Three different atoms in a one-dimensional trap

Atoms A, B and C of masses 3, 1 and 6 move on a continuous line, each in a harmonic trap with ħ = ω = 1. Pairs repel by gδ(x − x′), with g(AB) = 10, g(AC) = 5 and g(BC) = 1. E is the second level of odd parity of the internal motion, without the centre of mass's ½.

Bounds are rounded outwards (lower ones down, upper ones up). Gaps come from the printed numbers.

In mass-scaled coordinates this is a plane oscillator, where a pair of reduced mass μ makes a δ line of strength γ = g√μ: 10√(3/4) = 8.6603 for AB, 5√2 = 7.0711 for AC and 1√(6/7) = 0.92582 for BC. Each ordering fills a wedge of angle φ, with cos²φ = (3/4) × 2/3² = 1/6 (65.905°) for BAC, cos²φ = (3/4) × (6/7)/1² = 9/14 (36.699°) for ABC and cos²φ = 2 × (6/7)/6² = 1/21 (77.396°) for ACB. Free levels are 2, 2, 4, 4, 4, 4, 6, 6, …, and hard cores on all three pairs give 1 + 180°/65.905° in BAC, so 2 ≤ E ≤ 3.732.

In the free states with (1, 0) and (0, 1) quanta along and across AB, √π V = 8.6603 × [[1, 0], [0, 0]] + 7.0711 × [[1/6, 0.3727], [0.3727, 5/6]] + 0.92582 × [[9/14, −0.4792], [−0.4792, 5/14]] ≈ [[10.434, 2.192], [2.192, 6.223]], with eigenvalues 5.289 and 11.368, so first order estimates 2 + 11.368/√π = 8.414, beyond even the hard-core value.

Weinstein weakens each line by letting it act on only n Hermite modes. With G their free resolvent, each negative eigenvalue of 1/γ + G(ε) is a level lifted above ε. Take ε = 3.38 and the mode x exp(−x²/2), which leaves 1.88 for the motion across. On one line G = Γ(−0.69)/2Γ(−0.19) = 0.3451. Between lines whose directions differ by θ, √π G = Σⱼ C(2j, j) 4⁻ʲ cos²ʲ⁻¹θ (cos²θ − 2j sin²θ)/(2j + 2 − ε):
AB and AC, θ = 65.905°: √(1/6) × [−1/1.38 − (3/4)/0.62 − (19/96)/2.62 − (145/3456)/4.62 − 0.00823/6.62 + …], so the whole series gives G = −0.4654
AB and BC, θ = 36.699°: √(9/14) × [−1/1.38 − (1/28)/0.62 − (297/1568)/2.62 − (1215/6272)/4.62 − 0.161/6.62 + …], so G = −0.4327
AC and BC, θ = 180° − 77.396°: −√(1/21) × [−1/1.38 − (13/14)/0.62 − (79/1176)/2.62 − (85/21168)/4.62 − 0.000224/6.62 + …], so G = 0.2769.
On AB, AC and BC, 1/γ + G = [[0.1155 + 0.3451, −0.4654, −0.4327], [−0.4654, 0.1414 + 0.3451, 0.2769], [−0.4327, 0.2769, 1.0801 + 0.3451]], with eigenvalues −0.0038, 0.632 and 1.74. Of two free levels under 3.38, one can stay, so E ≥ 3.38. At 3.43, [[0.517, −0.484, −0.425], [−0.484, 0.543, 0.290], [−0.425, 0.290, 1.482]] lifts zero of two, too few.

Rayleigh–Ritz with polynomials in each wedge's polar coordinates gives upper bounds. Gaps are relative to the shift from 2, about 1.51.
n | trial functions | lower | upper | gap | time
1 | hard cores | 3.38 | 3.74 | 24% | 0.12 s
2 | 18 | 3.502 | 3.539 | 2.5% | 0.13 s
4 | 60 | 3.50786 | 3.50849 | 0.042% | 0.15 s
8 | 126 | 3.508389 | 3.508464 | 0.0050% | 0.23 s
16 | 270 | 3.508452 | 3.508464 | 0.00079% | 0.44 s
32 | 432 | 3.5084617 | 3.5084635 | 0.00012% | 1.3 s
So 3.5084617 ≤ E ≤ 3.5084635. Eight modes give 2.915 without AB (whose trial ⟨V⟩ is 0.111), 3.141 without AC (whose trial ⟨V⟩ is 0.108) and 3.487 without BC (whose trial ⟨V⟩ is 0.015).

The same methods enclose the other low levels of this symmetry.
level | free | bounds (lower at n = 8) | all cores hard
lowest | 2 | [2.809855, 2.809921] | 1 + 180°/77.396° ≈ 3.326 in ACB
third | 4 | [4.424110, 4.424127] | 3 + 180°/77.396° ≈ 5.326 in ACB
fourth | 4 | [4.76896, 4.76918] | 1 + 360°/77.396° ≈ 5.651 in ACB
fifth | 4 | [5.46346, 5.46380] | 3 + 180°/65.905° ≈ 5.731 in BAC
sixth | 4 | [5.537558, 5.537560] | 1 + 180°/36.699° ≈ 5.905 in ABC

Scaling all couplings:
g(AB), g(AC), g(BC) | lower at n = 16 | upper
1, 0.5, 0.1 | 2.5110687 | 2.5110698
5, 2.5, 0.5 | 3.2834067 | 3.2834159
20, 10, 2 | 3.623338 | 3.623350
100, 50, 10 | 3.709817 | 3.709828